Foreseeing from small pieces where a 2-RDM bound needs help: 8 electrons in 7 orbitals of selenium dioxide with its Se–O3 bond stretched to 2.45 Å

Selenium dioxide (O₂Se, SMILES O=[Se]=O, with its heavy atoms numbered from the left), with its Se–O3 bond stretched from 1.57 to 2.45 Å. Bond lengths in Å: O1–Se 1.57. We keep 8 electrons in 7 localized RHF/def2-SVP orbitals, and freeze the other 42. Filled in the mean field: 1 = σ(O1–Se), 2 = s(Se), 3 = π(O1–Se), 4 = σ(Se–O3). Empty: 5 = π*(O1–Se), 6 = σ*(Se–O3), 7 = σ*(O1–Se).

H = Σ h_pq E_pq + ½ Σ (pq|rs)(E_pq E_rs − δ_qr E_ps), where E_pq = a_p†a_q + b_p†b_q, and a and b annihilate up and down electrons. Our bounds are for this finite model, defined by these rounded integrals, with h_pq = h_qp, (pq|rs) = (qp|rs) = (rs|pq) and all others zero. Repulsion integrals under 12 were replaced by their mean field. All energies are in millihartree.
h11 = −4357, h22 = −3330, h33 = −3353, h44 = −2946, h55 = −3020, h66 = −1836, h77 = −2961, h12 = −207, h14 = −86, h16 = 17, h17 = −175, h24 = −165, h26 = −31, h27 = 216, h35 = −143, h46 = −389, h47 = 57, h67 = 37
(11|11) = 813, (11|22) = 346, (11|33) = 566, (11|44) = 336, (11|55) = 467, (11|66) = 220, (11|77) = 572, (22|22) = 542, (22|33) = 317, (22|44) = 382, (22|55) = 373, (22|66) = 234, (22|77) = 378, (33|33) = 515, (33|44) = 300, (33|55) = 441, (33|66) = 205, (33|77) = 448, (44|44) = 460, (44|55) = 333, (44|66) = 354, (44|77) = 344, (55|55) = 427, (55|66) = 225, (55|77) = 413, (66|66) = 678, (66|77) = 229, (77|77) = 475
(12|12) = 13, (13|13) = 62, (15|15) = 19, (17|17) = 137, (23|23) = 24, (24|24) = 52, (25|25) = 58, (26|26) = 13, (27|27) = 48, (35|35) = 146, (37|37) = 26, (45|45) = 19, (46|46) = 82, (47|47) = 22, (57|57) = 25
(11|12) = 23, (11|14) = 17, (11|16) = −17, (11|17) = 152, (11|27) = −78, (11|35) = 128, (11|46) = 62, (11|47) = −23, (11|67) = −17, (22|17) = −57, (22|24) = −21, (22|26) = −13, (22|27) = 20, (22|35) = −77, (22|46) = 77, (22|47) = 18, (33|12) = 14, (33|17) = 93, (33|27) = −53, (33|35) = 118, (33|46) = 50, (33|47) = −15, (44|17) = −43, (44|24) = 51, (44|26) = 22, (44|35) = −53, (44|46) = 38, (55|17) = 46, (55|27) = −27, (55|35) = 47, (55|46) = 54, (66|16) = 17, (66|17) = −16, (66|24) = 29, (66|26) = 26, (66|35) = −23, (66|46) = −141, (77|17) = 71, (77|27) = −35, (77|35) = 56, (77|46) = 58
(12|17) = −12, (12|27) = −21, (13|15) = 19, (13|23) = 13, (13|25) = −18, (13|57) = 33, (14|47) = −13, (15|37) = 19, (17|27) = −15, (17|35) = 108, (23|25) = −37, (23|37) = −13, (24|26) = 25, (24|27) = 15, (25|37) = 13, (25|45) = 13, (25|57) = −12, (27|35) = −18, (34|45) = −13, (35|46) = −12

We want to raise a lower bound on the energy E of the lowest singlet. In a large molecule, trying every condition would be too slow. Can small pieces of it, as in the method of increments, tell us which to add? The variational 2-RDM (two-electron reduced density matrix) lower bound, or bootstrap, is a semidefinite program. Its unknowns are the one- and two-body moments (expectation values), and it minimizes ⟨H⟩ under conditions that the true state meets. The moments that it finds, the minimizer, need not be those of any state. They can be taken real, and averaged over spin rotations and the changes of orbitals' signs that leave H unchanged. We start with the sum rules ⟨N⟩ = 8, ⟨E_pq N⟩ = 8⟨E_pq⟩ and ⟨S²⟩ = 0, and with ⟨O†O⟩ ≥ 0 for every O that removes two electrons (the P condition), adds two (Q) or moves one (G). At each step we try several further conditions, and keep the cheapest that gains at least half as much as the best.

For orbital 1, say, α1 = a1†a1, β1 = b1†b1, α1′ = 1 − α1, n1 = E11, m1 = 2 − n1, S1 is its spin, and z1, s1 and d1 project on zero, single and double occupation. A configuration lists the number of electrons in each orbital. The upper bound comes from a trial state, here the lowest singlet eigenvector, at −17037.933. Its main configurations, with their weights rounded down, are 2222000 90.5%, 2202200 5.0%, 1212101 1.0%, 2220020 0.82%, 2221010 0.52%, 2212100 0.47%. Numbers are computed in floating point unless they are called proved. Proved bounds are rounded outwards. Unproved energies and gains can be off by 1 in their last digit, as we round them so that they add up. Working uses the printed numbers, an expectation value given without working uses the unrounded moments, and a 0 may be a small number rounded.

We group each empty orbital with the filled one with which it has the largest exchange integral (pq|pq), which gives {1,7}, {2}, {3,5} and {4,6}. A piece is a few of these groups, with the other orbitals frozen at their mean-field occupations. P, Q and G are exact for two electrons or two holes, so the error starts with pairs of groups. We compare them with the lowest singlet of each such piece that has two to four empty orbitals.
piece | filled orbitals | largest integral that excites both | gap
{1,3,5,7} | σ(O1–Se) and π(O1–Se) | (17|35) = 108 | 1.668
{1,4,6,7} | σ(O1–Se) and σ(Se–O3) | none | 0.048
{3,4,5,6} | π(O1–Se) and σ(Se–O3) | (35|46) = −12 | 0.613
If these errors simply added, the whole bound's would be 2.329.

Step 1. P, Q and G give −17044.546, which leaves a gap of 6.613. We show a few of the moments, rounded, in units of 10⁻⁴. We mostly pick ones that differ a lot from the trial state's, or that a test below depends on.
moment | meaning | trial state | minimizer
m2n6 | holes in s(Se) times electrons in σ*(Se–O3) | 11 | 100
m3m4 | holes in π(O1–Se) times holes in σ(Se–O3) | 48 | 382
m3n6 | holes in π(O1–Se) times electrons in σ*(Se–O3) | 44 | 306
m4n5 | holes in σ(Se–O3) times electrons in π*(O1–Se) | 73 | 366
m4n6 | holes in σ(Se–O3) times electrons in σ*(Se–O3) | 436 | 542
E71² | a pair from σ(O1–Se) to σ*(O1–Se) | −1167 | −1371
E51E73 | electrons from σ(O1–Se) to π*(O1–Se) and from π(O1–Se) to σ*(O1–Se) | 311 | 37
Against the trial state, the minimizer changes the terms of H that move no electrons by +11.84. Among the others, it saves most on moving two electrons from σ(O1–Se) and π(O1–Se) to π*(O1–Se) and σ*(O1–Se) (−2.98), then a pair from σ(O1–Se) to σ*(O1–Se) (−2.79), then a pair from π(O1–Se) to π*(O1–Se) (−2.18).
With K = n5 + n6 + n7 electrons excited, ⟨K(K − 1)⟩/⟨K⟩ would be 1 for double excitations alone. It is 1.02 in the trial state and 1.55 in the minimizer, whose excitations come in larger bunches.

To find the numbered tests, we scan thousands of simple inequalities at the minimizer, and pick a few that it breaks, favouring short ones with a large estimated gain.

(1) An odd number of electrons in s(Se), σ(Se–O3) and σ*(Se–O3) leaves a net spin. With Y = m2 + m4 − n6 − 1 and T = S2 + S4 + S6, Y + 2Tz is odd, so its square is at least 1, and averaging over rotations gives 3Y² + 4T² ≥ 3.
⟨Y²⟩ = ⟨1 − m2 − m4 + 3 n6 + 2 z2 + 2 z4 + 2 d6 + 2 m2m4 − 2 m2n6 − 2 m4n6⟩ = 10000 − 167 − 364 + 3(317) + 2(55) + 2(128) + 2(106) + 2(42) − 2(100) − 2(542) = 9798
⟨T²⟩ = ⟨¾ s2 + ¾ s4 + ¾ s6 + 2 S2·S4 + 2 S2·S6 + 2 S4·S6⟩ = ¾(56) + ¾(108) + ¾(104) + 2(1) + 2(−7) + 2(−61) = 67
⟨3Y² + 4T² − 3⟩ = 3(9798) + 4(67) − 30000 = −338, which is impossible. The trial state gives 8.5.

Erdahl's T1 condition is ⟨O†O + OO†⟩ ≥ 0 for any sum O of products of three annihilators. The three-body terms cancel. T2 is like T1, but for products of a creator followed by two annihilators. Braces limit O to some orbitals. Doublet or quartet limits O to that spin. We can ask that a few orbitals have a positive reduced density matrix, with only the electron numbers and spins that the other orbitals can complete. Its higher moments are new unknowns, shared with any other condition on those orbitals.
A condition's cost is its number of Lagrange multipliers: one for an equation or inequality, and r(r + 1)/2 for each spin block with r rows, which makes 3724 for P, Q and G. Its gain is the rise in the bound when we add it and solve again. Its gain in its piece is defined in the same way, for the piece made of its own orbitals, with the conditions kept so far that lie there.
condition | cost | gain in its piece | gain
T1 on {1,4,6,7} | 220 | 0.046 | 0.112
quartet T2 on {1,3,5,7} | 300 | 1.071 | 0.513
quartet T2 on {3,4,5,6} | 300 | 0.599 | 0.409
density matrix of {1,3,5,7} | 902 | 1.668 | 1.716
density matrix of {1,4,6,7} | 902 | 0.048 | 0.864
density matrix of {3,4,5,6} | 902 | 0.613 | 0.564
We keep the density matrix of {1,3,5,7}, and the gap falls to 4.897.

Step 2.
moment | meaning | trial state | minimizer
m3m4 | holes in π(O1–Se) times holes in σ(Se–O3) | 48 | 280
m3n6 | holes in π(O1–Se) times electrons in σ*(Se–O3) | 44 | 273
m4n6 | holes in σ(Se–O3) times electrons in σ*(Se–O3) | 436 | 540
n6n7 | electrons in σ*(Se–O3) times electrons in σ*(O1–Se) | 7 | 190
E51E73 | electrons from σ(O1–Se) to π*(O1–Se) and from π(O1–Se) to σ*(O1–Se) | 311 | 202
⟨K(K − 1)⟩/⟨K⟩ is 1.41, against 1.02 in the trial state.

The negative eigenvalues of the whole T1 matrix, over spin orbitals, add up to −1352 in those units, with most weight on products of the orbitals 346 (12%), 257 (10%), 146 (7%) and 456 (7%). Those of T2 add up to −7228, led by 7†46 (3%), 5†46 (3%), 3†35 (3%) and 4†45 (3%).

(2) An odd number of electrons in σ(Se–O3), σ*(Se–O3) and σ*(O1–Se) leaves a net spin. With Y = m4 − n6 + n7 − 1 and T = S4 + S6 − S7, Y + 2Tz is odd, so 3Y² + 4T² ≥ 3.
⟨Y²⟩ = ⟨1 − m4 + 3 n6 − n7 + 2 z4 + 2 d6 + 2 d7 − 2 m4n6 + 2 m4n7 − 2 n6n7⟩ = 10000 − 350 + 3(317) − 289 + 2(124) + 2(106) + 2(75) − 2(540) + 2(149) − 2(190) = 9760
⟨T²⟩ = ⟨¾ s4 + ¾ s6 + ¾ s7 + 2 S4·S6 − 2 S4·S7 − 2 S6·S7⟩ = ¾(102) + ¾(104) + ¾(139) + 2(−63) − 2(−4) − 2(25) ≈ 91
⟨3Y² + 4T² − 3⟩ = 3(9760) + 4(91) − 30000 = −356, which is impossible. The trial state gives 205.

(3) This tests the amplitude for moving an electron from π(O1–Se) to π*(O1–Se) with the T1 operators u = b3a4a6, v = a4b5a6 and w = b4a5a6, writing (u,v) for ⟨u†v + vu†⟩.
(u,u) = ⟨β3α4α6 + β3′α4′α6′⟩ = ⟨½ n6 + ¼ m3m4 − ¼ m3n6 − ¼ m4n6 − ⅓ S3·S4 − ⅓ S3·S6 + ⅓ S4·S6⟩ = ½(317) + ¼(280) − ¼(273) − ¼(540) − ⅓(−26) − ⅓(12) + ⅓(−63) ≈ 8.9
(v,v) = ⟨α4β5α6 + α4′β5′α6′⟩ = ⟨½ m4 − ¼ m4n5 − ¼ m4n6 + ¼ n5n6 − ⅓ S4·S5 + ⅓ S4·S6 − ⅓ S5·S6⟩ = ½(350) − ¼(290) − ¼(540) + ¼(241) − ⅓(9) + ⅓(−63) − ⅓(−41) ≈ 17.4
(w,w) = ⟨β4α5α6 + β4′α5′α6′⟩ = ⟨½ m4 − ¼ m4n5 − ¼ m4n6 + ¼ n5n6 − ⅓ S4·S5 − ⅓ S4·S6 + ⅓ S5·S6⟩ = ½(350) − ¼(290) − ¼(540) + ¼(241) − ⅓(9) − ⅓(−63) + ⅓(−41) ≈ 32
(u,v) = ⟨b5†b3α4′ − b5†b3α6⟩ = ⟨⅓ E53m4 − ⅓ E53n6 − ⅙ E54E43 − ⅙ E63E56⟩ = ⅓(−80) − ⅓(−54) − ⅙(75) − ⅙(−50) ≈ −12.8
(u,w) = ⟨a5†b4†b3a4⟩ = ⟨−⅙ E53m4 + ⅓ E54E43⟩ = −⅙(−80) + ⅓(75) ≈ 38
(v,w) = ⟨−a4†b5†b4a5⟩ = ⟨⅔ S4·S5⟩ = ⅔(9) = 6
For O = 2u + v − w, (O,O) = 4(8.9) + 17.4 + 32 + 4(−12.8) − 4(38) − 2(6) ≈ −130, which is impossible. The trial state gives 46.

T2′ extends T2 by letting each of its two squares add its own single annihilators, on any of the same orbitals, to O.
condition | cost | gain in its piece | gain
quartet T2 on {1,3,5,7} | 300 | 0.000 | 0.000
quartet T2 on {1,4,6,7} | 300 | 0.046 | 0.154
T1 on {1,2,4,6,7} | 875 | 0.107 | 0.576
density matrix of {1,4,6,7} | 902 | 0.048 | 1.058
density matrix of {3,4,5,6} | 902 | 0.613 | 0.600
quartet T2 on {1,2,4,6,7} | 1275 | 0.117 | 0.822
T2′ on {1,4,6,7} | 2928 | 0.048 | 0.661
T2′ on {3,4,5,6} | 2928 | 0.613 | 0.443
The last addition has cut the gain of quartet T2 on {1,3,5,7} from 0.513 to 0.000. We keep T1 on {1,2,4,6,7}, and the gap falls to 4.321.

Step 3.
moment | meaning | trial state | minimizer
m3n6 | holes in π(O1–Se) times electrons in σ*(Se–O3) | 44 | 289
m4n5 | holes in σ(Se–O3) times electrons in π*(O1–Se) | 73 | 322
E53 | an electron from π(O1–Se) to π*(O1–Se) | −736 | −733
E54E43 | electrons from σ(Se–O3) to π*(O1–Se) and from π(O1–Se) to σ(Se–O3) | −17 | 68
E71E53 | electrons from σ(O1–Se) to σ*(O1–Se) and from π(O1–Se) to π*(O1–Se) | −1901 | −2012
⟨K(K − 1)⟩/⟨K⟩ is 1.39, against 1.02 in the trial state.

(4) This tests the amplitude for moving an electron from π(O1–Se) to π*(O1–Se) with the T1 operators u = b4a5a6, v = b3a4a6 and w = a5a6b6.
(u,u) = ⟨β4α5α6 + β4′α5′α6′⟩ = ⟨½ m4 − ¼ m4n5 − ¼ m4n6 + ¼ n5n6 − ⅓ S4·S5 − ⅓ S4·S6 + ⅓ S5·S6⟩ = 32
(v,v) = ⟨β3α4α6 + β3′α4′α6′⟩ = ⟨½ n6 + ¼ m3m4 − ¼ m3n6 − ¼ m4n6 − ⅓ S3·S4 − ⅓ S3·S6 + ⅓ S4·S6⟩ = 10
(w,w) = ⟨α5α6β6 + α5′α6′β6′⟩ = ⟨1 − ½ n5 − n6 + d6 + ½ n5n6⟩ = 9205
(u,v) = ⟨a5†b4†b3a4⟩ = ⟨−⅙ E53m4 + ⅓ E54E43⟩ = 34
(u,w) = ⟨−b6†b4 + b6†b4α5 + b6†b4α6⟩ = ⟨−½ E64 + ½ E64n6 + ⅓ E64n5 + ⅙ E54E65⟩ = 538
(v,w) = ⟨a5†b6†b3a4⟩ = ⟨⅙ E53E64 + ⅓ E63E54⟩ = 146
For O = 19u − 17v − w, (O,O) = 361(32) + 289(10) + 9205 − 646(34) − 38(538) + 34(146) = −13797, which is impossible. The trial state gives 3890.

From here on, if no candidate gains much, we also try T2′ on one or two pieces of three groups, which we pick by an estimate on the whole molecule.
condition | cost | gain in its piece | gain
T1 on {1,4,6,7} | 220 | 0.046 | 0.000
density matrix of {1,4,6,7} | 902 | 0.048 | 0.585
quartet T2 on {1,2,3,5,7} | 1275 | 0.752 | 0.706
quartet T2 on {2,3,4,5,6} | 1275 | 0.805 | 0.514
T2′ on {1,3,5,7} | 2928 | 0.000 | 0.000
T2′ on {3,4,5,6} | 2928 | 0.613 | 0.328
We keep the density matrix of {1,4,6,7}, and the gap falls to 3.736.

Step 4.
moment | meaning | trial state | minimizer
m4n5 | holes in σ(Se–O3) times electrons in π*(O1–Se) | 73 | 342
n5n6 | electrons in π*(O1–Se) times electrons in σ*(Se–O3) | 45 | 285
E53 | an electron from π(O1–Se) to π*(O1–Se) | −736 | −730
E54E43 | electrons from σ(Se–O3) to π*(O1–Se) and from π(O1–Se) to σ(Se–O3) | −17 | 62
E71E53 | electrons from σ(O1–Se) to σ*(O1–Se) and from π(O1–Se) to π*(O1–Se) | −1901 | −1991
Against the trial state, the minimizer changes the terms of H that move no electrons by +8.31. Among the others, it saves most on moving two electrons from σ(O1–Se) and π(O1–Se) to π*(O1–Se) and σ*(O1–Se) (−1.95), then an electron from π(O1–Se) to π*(O1–Se) (−1.19), then a pair from σ(O1–Se) to σ*(O1–Se) (−0.96).
⟨K(K − 1)⟩/⟨K⟩ is 1.34, against 1.02 in the trial state.

The negative eigenvalues of T1 add up to −650, led by 346 (15%), 456 (12%), 257 (6%) and 455 (6%). Those of T2 add up to −4539, led by 5†36 (4%), 3†35 (4%), 5†46 (4%) and 5†35 (4%).

(5) This tests the amplitude for moving an electron from π(O1–Se) to π*(O1–Se) with the T1 operators u = a4b5a6, v = a3b4a6 and w = b4a5a6.
(u,u) = ⟨α4β5α6 + α4′β5′α6′⟩ = ⟨½ m4 − ¼ m4n5 − ¼ m4n6 + ¼ n5n6 − ⅓ S4·S5 + ⅓ S4·S6 − ⅓ S5·S6⟩ = 10
(v,v) = ⟨α3β4α6 + α3′β4′α6′⟩ = ⟨½ n6 + ¼ m3m4 − ¼ m3n6 − ¼ m4n6 − ⅓ S3·S4 + ⅓ S3·S6 − ⅓ S4·S6⟩ = 59
(w,w) = ⟨β4α5α6 + β4′α5′α6′⟩ = ⟨½ m4 − ¼ m4n5 − ¼ m4n6 + ¼ n5n6 − ⅓ S4·S5 − ⅓ S4·S6 + ⅓ S5·S6⟩ = 40
(u,v) = ⟨a4†b5†b4a3⟩ = ⟨−⅙ E53m4 + ⅓ E54E43⟩ = 34
(u,w) = ⟨−a4†b5†b4a5⟩ = ⟨⅔ S4·S5⟩ = 5
(v,w) = ⟨a5†a3β4′ − a5†a3α6⟩ = ⟨⅓ E53m4 − ⅙ E53n6 − ⅙ E54E43 + ⅙ E63E56⟩ = −35
For O = 3u − 2v − w, (O,O) = 9(10) + 4(59) + 40 − 12(34) − 6(5) + 4(−35) = −212, which is impossible. The trial state gives 189.

condition | cost | gain in its piece | gain
quartet T2 on {1,4,6,7} | 300 | 0.000 | 0.000
T1 on {1,2,3,5,7} | 875 | 0.419 | 0.115
density matrix of {3,4,5,6} | 902 | 0.613 | 0.329
quartet T2 on {1,2,3,5,7} | 1275 | 0.752 | 0.397
quartet T2 on {1,2,4,6,7} | 1275 | 0.008 | 0.283
T1 on {1,3,4,5,6,7} | 2695 | 0.517 | 0.298
T2′ on {1,2,3,5,7} | 10455 | 1.445 | 0.840
T2′ on {1,2,4,6,7} | 10455 | 0.012 | 0.649
We keep T2′ on {1,2,3,5,7}, and the gap falls to 2.896.

Step 5.
moment | meaning | trial state | minimizer
m3m4 | holes in π(O1–Se) times holes in σ(Se–O3) | 48 | 222
m3n6 | holes in π(O1–Se) times electrons in σ*(Se–O3) | 44 | 212
m4n5 | holes in σ(Se–O3) times electrons in π*(O1–Se) | 73 | 268
m4n6 | holes in σ(Se–O3) times electrons in σ*(Se–O3) | 436 | 529
E53 | an electron from π(O1–Se) to π*(O1–Se) | −736 | −735
⟨K(K − 1)⟩/⟨K⟩ is 1.23, against 1.02 in the trial state.

(6) This tests the amplitude for moving an electron from π(O1–Se) to π*(O1–Se) with the T1 operators u = b3a4a6, v = b4a5a6 and w = b3a6a7.
(u,u) = ⟨β3α4α6 + β3′α4′α6′⟩ = ⟨½ n6 + ¼ m3m4 − ¼ m3n6 − ¼ m4n6 − ⅓ S3·S4 − ⅓ S3·S6 + ⅓ S4·S6⟩ = 11
(v,v) = ⟨β4α5α6 + β4′α5′α6′⟩ = ⟨½ m4 − ¼ m4n5 − ¼ m4n6 + ¼ n5n6 − ⅓ S4·S5 − ⅓ S4·S6 + ⅓ S5·S6⟩ = 39
(w,w) = ⟨β3α6α7 + β3′α6′α7′⟩ = ⟨½ m3 − ¼ m3n6 − ¼ m3n7 + ¼ n6n7 − ⅓ S3·S6 − ⅓ S3·S7 + ⅓ S6·S7⟩ = 540
(u,v) = ⟨a5†b4†b3a4⟩ = ⟨−⅙ E53m4 + ⅓ E54E43⟩ = 29
(u,w) = ⟨a7†a4β3′ − a7†a4α6⟩ = ⟨⅓ E74m3 − ⅙ E74n6 − ⅙ E73E34 + ⅙ E64E76⟩ = −65
(v,w) = ⟨−a7†b3†b4a5⟩ = ⟨−⅓ E34E75 − ⅙ E74E35⟩ = −26
For O = 10u − 5v + w, (O,O) = 100(11) + 25(39) + 540 − 100(29) + 20(−65) − 10(−26) = −1325, which is impossible. The trial state gives 1412.

condition | cost | gain in its piece | gain
T1 on {1,3,5,7} | 220 | 0.000 | 0.000
T1 on {1,4,6,7} | 220 | 0.000 | 0.000
quartet T2 on {3,4,5,6} | 300 | 0.599 | 0.172
T1 on {2,3,4,5,6} | 875 | 0.633 | 0.245
T1 on {1,3,4,5,6,7} | 2695 | 0.517 | 0.277
T2′ on {1,2,4,6,7} | 10455 | 0.012 | 0.505
We keep T1 on {1,3,4,5,6,7}, and the gap falls to 2.619.

Step 6.
moment | meaning | trial state | minimizer
m4 | holes in σ(Se–O3) | 274 | 343
m3m4 | holes in π(O1–Se) times holes in σ(Se–O3) | 48 | 143
m4n5 | holes in σ(Se–O3) times electrons in π*(O1–Se) | 73 | 190
E53 | an electron from π(O1–Se) to π*(O1–Se) | −736 | −745
E53E64 | electrons from π(O1–Se) to π*(O1–Se) and from σ(Se–O3) to σ*(Se–O3) | 543 | 941

The negative eigenvalues of T1 add up to −203, led by 346 (17%), 257 (11%), 456 (10%) and 466 (6%). Those of T2 add up to −1844, led by 3†35 (4%), 5†35 (4%), 3†27 (4%) and 4†34 (3%).

condition | cost | gain in its piece | gain
T1 on {3,4,5,6} | 220 | 0.599 | 0.000
quartet T2 on {1,4,6,7} | 300 | 0.000 | 0.000
T2′ on {1,3,5,7} | 2928 | 0.000 | 0.000
quartet T2 on {1,3,4,5,6,7} | 4095 | 0.070 | 0.145
T2′ on {1,2,4,6,7} | 10455 | 0.012 | 0.460
T2′ on {2,3,4,5,6} | 10455 | 0.846 | 0.240
We keep T2′ on {1,2,4,6,7}, and the gap falls to 2.159.

At two of the six steps, a condition with the largest gain in its piece also gained most in the whole. These six additions cost 26284. Leaving out each addition in turn would lose 0.135, 0.000, 0.130, 0.693, 0.232 and 0.460. So T1 on {1,2,4,6,7} could now be dropped. For comparison, P, Q and G would leave 3.616 with all of T1 at a cost of 6958, or 0.185 with all of T2′ at a cost of 74781.

For the conditions that we kept, the Lagrange multipliers write H as a constant plus terms with nonnegative expectation values (a sum-of-squares certificate, too long to print). Rounding them and the trial state, checking in exact arithmetic and rounding the result outwards proves −17040.093 ≤ E ≤ −17037.932.
Evaluating the certificate in the trial state shows where the remaining gap is, rounded so as to add up: 0.078 in P, 0.110 in Q, 0.882 in G, 0.081 in the density matrix of {1,3,5,7}, 0.171 in the density matrix of {1,4,6,7}, 0.393 in T2′ on {1,2,3,5,7}, 0.183 in T1 on {1,3,4,5,6,7} and 0.261 in T2′ on {1,2,4,6,7}. The other condition has under 0.001.